A one-dimensional atom A₃BC with contact forces

The real line holds three bosons A of mass 3 and charge −1, one particle B of mass 2 and charge 1 and a fixed centre C of charge 1. H = Σpᵢ²/2mᵢ + Σgᵢⱼδ(xᵢ − xⱼ) over ten pairs (ħ = 1), with the charges' products g(AA) = 1, g(AB) = −1, g(AC) = −1 and g(BC) = 1. Is A₃BC stable, and where is the bottom E of its spectrum?

Decimal bounds are rounded outwards (lower ones down, upper ones up). Percentages come from the printed bounds.

A pair of reduced mass μ has the cusp exp(−κ|x|), with κ = −μg: κ(AA) = −1 × 3/2 = −3/2, κ(AB) = 1 × 6/5 = 6/5, κ(AC) = 1 × 3 = 3 and κ(BC) = −1 × 2 = −2. So AB is bound at −½ × 6/5 × 1 = −3/5 and AC is bound at −½ × 3 × 1 = −3/2.

Share each particle's kinetic energy equally among its attractive pairs (two for A, three for B), which then have reduced masses μ(AB) = 3 and μ(AC) = 6. Dropping the AA and BC repulsion leaves E ≥ −Σμg²/2 = −27/2 = −13.5000.

Barta: E is at least the least Hψ/ψ of any positive ψ. The product ψ of the ten cusps cancels every δ, and decays in each gap at the rate a = Σκ of the pairs spanning it. With vᵢ = −∂ᵢ ln ψ/mᵢ, the ten orderings up to reflection have
ordering | a | v | Hψ/ψ = −Σ½mv² | probability
AAABC | 6/5, 27/5, 63/5, 7 | −2/5, −7/5, −12/5, 14/5, 0 | −983/50 | 0.0008
AAACB | 6/5, 27/5, 63/5, 8/5 | −2/5, −7/5, −12/5, 0, 4/5 | −623/50 | 0.0034
AABAC | 6/5, 27/5, 11/5, 7 | −2/5, −7/5, 8/5, −8/5, 0 | −479/50 | 0.0044
AABCA | 6/5, 27/5, 11/5, 6/5 | −2/5, −7/5, 8/5, 0, 2/5 | −299/50 | 0.0259
AACAB | 6/5, 27/5, 2/5, 8/5 | −2/5, −7/5, 0, −2/5, 4/5 | −203/50 | 0.1068
AACBA | 6/5, 27/5, 2/5, 6/5 | −2/5, −7/5, 0, −2/5, 2/5 | −179/50 | 0.1424
ABAAC | 6/5, 2/5, 11/5, 7 | −2/5, 2/5, −3/5, −8/5, 0 | −239/50 | 0.0599
ABACA | 6/5, 2/5, 11/5, 6/5 | −2/5, 2/5, −3/5, 0, 2/5 | −59/50 | 0.3494
ACAAB | 6/5, 11/5, 2/5, 8/5 | −2/5, 0, 3/5, −2/5, 4/5 | −83/50 | 0.2621
BAAAC | 8/5, 2/5, 11/5, 7 | −4/5, 2/5, −3/5, −8/5, 0 | −263/50 | 0.0449
The least value, in AAABC, proves E ≥ −983/50 = −19.6600. The probabilities go as 1/Πa, and averaging with their unrounded values gives E ≤ −2.5680.

The v need not be a gradient. Squaring ∂ᵢ + mᵢvᵢ proves E ≥ −max Σ½mv² whenever the separation speeds of two neighbours, before and after their exchange, add up to at least −2g: −2 for AA, 2 for AB, 2 for AC and −2 for BC. The centre C keeps v = 0. The optimum rounds to this, with v reversed and negated in mirror images.
ordering | v | Σ½mv²
AAABC | 0.01, −0.02, −1.02, 1.58, 0 | 4.05775
AAACB | 0, −0.55, −1.55, 0, 0 | 4.0575
AABAC | −0.25, −1.25, −0.4, −1, 0 | 4.0975
AABCA | 0, −0.85, 1.22, 0, 1 | 4.07215
AACAB | −0.27, −1.27, 0, 0.45, 1.1 | 4.04245
AACBA | −0.36, −1.36, 0, −0.78, 0.57 | 4.06455
ABAAC | −1.11, −1.01, 0.14, −0.86, 0 | 4.00705
ABACA | −0.88, −0.57, −0.64, 0, 1.14 | 4.0503
ACAAB | −0.88, 0, 0.73, −0.27, 1.42 | 4.0867
BAAAC | −1.14, 0.76, −0.12, −1.12, 0 | 4.0692
In AABCA, for instance, AA has 2 × (−0.85) = −1.7, AB has 2.07 − 0.07 = 2 with ABACA, BC has −1.22 − 0.78 = −2 with AACBA and CA has 1 + 1 = 2 with AABAC. Hence E ≥ −4.0975.

For an upper bound, let the rate in a gap depend freely on the two groups that it separates: a = 1.9 for A–A₂BC, 2.1 for B–A₃C, 7 for C–A₃B, 5.5 for A₂–ABC, 1.9 for AB–A₂C, 3.6 for AC–A₂B and 10.6 for BC–A₃.
ordering | probability | v | Σ½mv² | contacts Σga
AAABC | 0.0075 | −19/30, −1.2, −1.7, 1.8, 0 | 10.34 | 1.9 + 5.5 − 10.6 + 7 = 3.8
AAACB | 0.0250 | −19/30, −1.2, −1.7, 0, 1.05 | 8.199 | 1.9 + 5.5 − 10.6 + 2.1 = −1.1
AABAC | 0.0221 | −19/30, −1.2, 0.95, −17/15, 0 | 5.591 | 1.9 − 5.5 − 3.6 − 7 = −14.2
AABCA | 0.0814 | −19/30, −1.2, 0.95, 0, 19/30 | 4.266 | 1.9 − 5.5 + 3.6 − 1.9 = −1.9
AACAB | 0.1395 | −19/30, −1.2, 0, −1/15, 1.05 | 3.871 | 1.9 − 5.5 − 1.9 − 2.1 = −7.6
AACBA | 0.1542 | −19/30, −1.2, 0, 0, 19/30 | 3.363 | 1.9 − 5.5 + 1.9 − 1.9 = −3.6
ABAAC | 0.0639 | −19/30, 0, −17/30, −17/15, 0 | 3.010 | −1.9 − 1.9 + 3.6 − 7 = −7.2
ABACA | 0.2355 | −19/30, 0, −17/30, 0, 19/30 | 1.685 | −1.9 − 1.9 − 3.6 − 1.9 = −9.3
ACAAB | 0.2131 | −19/30, 0, 17/30, −1/15, 1.05 | 2.193 | −1.9 − 3.6 + 1.9 − 2.1 = −5.7
BAAAC | 0.0578 | −1.05, 1/15, −17/30, −17/15, 0 | 3.518 | −2.1 + 1.9 + 3.6 − 7 = −3.6
The unrounded entries give E ≤ −3.0843, and sums of 3, 8 and 24 such functions, with identical particles told apart and then symmetrized, give −3.1661, −3.2331 and −3.2628 (3.9 s).

Against E ≤ −3.2628, relative gaps are 314% for shared kinetic energy, 503% for Barta and 25% for the unrounded v, whose bound is −4.0627 (30 ms). Dropping the AA repulsion lowers that to −6.879. Dropping the BC repulsion lowers that to −4.869.

The same bound on the fragments gives thresholds of at least −3.2788 for A + A₂BC, at least −2.6834 for AB + A₂C, at least −2.6459 for AC + A₂B, at least −2.3754 for B + A₃C, at least −2.0346 for A₂ + ABC, at least −1.5368 for C + A₃B and 0 for BC + A₃. The upper bound is not below the value for A + A₂BC, so stability is left open.